Error bounds on the occupation of π₈ in phenalenone

Phenalenone, C₁₃H₈O, has the SMILES O=C1C=Cc2cccc3cccc1c23, whose order numbers its heavy atoms. It is held planar, with these (y, z) in Å: O1 (−0.09, 3.64), C2 (0.35, 2.49), C3 (1.79, 2.21), C4 (2.28, 0.94), C5 (1.41, −0.22), C6 (1.91, −1.51), C7 (1.04, −2.63), C8 (−0.33, −2.45), C9 (−0.89, −1.14), C10 (−2.29, −0.92), C11 (−2.80, 0.37), C12 (−1.93, 1.48), C13 (−0.55, 1.30), C14 (−0.01, −0.02). Hydrogens lie on the outer bisectors, with C–H = 1.09 Å. Ĥ is the Coulomb Hamiltonian of 8 of its 14 valence π electrons (86 electrons in all are frozen) in 8 orbitals: π₄² π₅² π₆² π₇² of Hartree–Fock (RHF) in 6-31G, and the lowest 4 of the 7 virtual π combinations closest to the STO-3G space. Its rounded integrals define a finite-basis problem, not the continuum one. Energies are in mEh, with totals counted from E(RHF) = −571.614 Eh. The Fock levels are π₄ −422 (21% on C8), π₅ −360 (21% on C3), π₆ −337 (21% on C9), π₇ −293, π₈ 87, π₉ 195 (24% on C14), π₁₀ 222 (20% on C10) and π₁₁ 236. Percentages are uncertified weights of orbitals on atoms and, below, of vectors in excitations i → a of the RHF determinant (only the largest are listed).

ψ is the lowest of 1764 ¹A′ states (in Cs), and A is the occupation of π₈, the number of electrons in that orbital. Operators are projected on these states. Atomic orbitals are the valence STO-3G functions, projected on all valence π orbitals, inactive ones included, and Löwdin-orthogonalized. Enclose ⟨A⟩ in ψ from the means E, a and standard deviations σ, Δ of Ĥ, A in trial states φ: the normalized Møller–Plesset wavefunctions through a given order. A sharp floor under the second level may be used. Bounds are rounded outwards. Widths are taken from the printed bounds; other table entries, intermediate steps and diagnostics use unrounded values.

As an exception, ratios quoted in the text come from the printed numbers. Bounds on sin θ are rounded up, and the worst-case cos θ down.

The one-electron matrix of A has the rounded eigenvalues 0 (×7), 1. Filling the unrounded ones from either end with 4 pairs gives A₋ = 0 ≤ A ≤ A₊ = 2. The determinant is an eigenstate of A, with Δ = 0, and its σ² = 193² is 9.3% π₆² → π₉², 8.9% π₆ π₇ → π₈ π₉ and 7.5% π₄ π₇ → π₈ π₁₁. The second ¹A′ level (69% π₇ → π₈), rounded down, is β = 184. A verified Cholesky factorization of Ĥ − β plus a rank-one term proves that only ψ lies below it (this step needs the whole matrix, and is not timed below).

Write ψ = φ cos θ + χ sin θ, with χ ⊥ φ. Any admixture of levels above β adds to the spread of φ's energy, so (Temple, Eckart) tan θ ≤ σ/(β − E), which for order 1 is 74.25/(184 + 45.1): at worst, sin θ = 0.309 and cos θ = 0.9510. If B ⪰ 0 has mean b in φ, Cauchy–Schwarz gives ⟨B⟩ ≥ ⟨ψ|B|φ⟩²/b ≥ (b cos θ − Δ sin θ)²/b for a positive bracket (Weinhold). Here a = 0.025 and Δ = 0.1911. For B = A the bracket is 0.025×0.9510 − 0.1911×0.309 = −0.035, which adds nothing to A₋. For B = 2 − A the bracket is 1.975×0.9510 − 0.1911×0.309 = 1.819, so ⟨A⟩ ≤ 2 − 1.819²/1.975 ≈ 0.33.

The same steps for each trial state, with the milliseconds taken to find it, give:
φ | dimension | ms | E | σ | a | Δ | sin θ ≤ | lower | upper
RHF | 1 | <0.1 | 0.0 | 193 | 0.000 | 0 | 0.724 | A₋ | 1.05
order 1 | 153 | 2 | −45.1 | 74.3 | 0.025 | 0.191 | 0.309 | A₋ | 0.33
order 2 | 1195 | 3 | −51.9 | 37.5 | 0.044 | 0.252 | 0.158 | A₋ | 0.17
order 3 | 1747 | 4 | −53.7 | 20.7 | 0.056 | 0.283 | 0.0867 | 0.01 | 0.12
order 4 | 1764 | 5 | −54.2 | 11.8 | 0.062 | 0.300 | 0.0496 | 0.036 | 0.097
order 6 | 1764 | 7 | −54.4 | 3.98 | 0.068 | 0.314 | 0.0167 | 0.058 | 0.080
order 8 | 1764 | 10 | −54.4 | 1.30 | 0.0704 | 0.319 | 0.00547 | 0.0669 | 0.0740

The width at order 8 is 10% of 0.0711, the distance from RHF's 0 to the uncertified true 0.0711.

Diagonalization (uncertified) gives E₀ = −54.43 and ⟨A⟩ = 0.07115, and locates the slack. For some of the trial states, the table compares the bound on sin θ that an exact E₀ would allow with the true value, and then shows what the error χ is made of and how much it changes ⟨A⟩:
φ | E − E₀ | Eckart's √((E − E₀)/(β − E₀)) | true sin θ | χ | cosine of χ and (A − a)φ | linear term, sin 2θ ⟨χ, Aφ⟩ | ⟨A⟩ − a
order 1 | 9.3 | 0.20 | 0.14 | 77% doubles | 0.56 | 0.029 | 0.046
order 2 | 2.5 | 0.11 | 0.074 | 69% doubles | 0.57 | 0.021 | 0.027
order 3 | 0.76 | 0.057 | 0.042 | 64% doubles | 0.57 | 0.014 | 0.015
order 4 | 0.25 | 0.033 | 0.024 | 62% doubles | 0.56 | 0.0081 | 0.0087
order 6 | 0.027 | 0.011 | 0.0079 | 59% doubles | 0.53 | 0.0026 | 0.0027

At order 2, the bound on sin θ is 2.1 times the truth: it allows for an error only 238 above E₀, while the root-mean-square excitation is 506.

With order 8's sin θ ≤ 0.00547, other observables are bounded too:
observable | range | RHF | a | Δ | lower | upper
C4–C5 π bond order, ½(u†v + v†u) summed over spin, for their atomic p_x orbitals u and v | [−0.19, 0.92] | 0.3505 | 0.3678 | 0.291 | 0.3645 | 0.3710
spatial extent, Σr² over the 8 active electrons, about the centre of nuclear charge (in a₀²) | [141.8, 235.1] | 195.72 | 195.39 | 14.3 | 195.23 | 195.56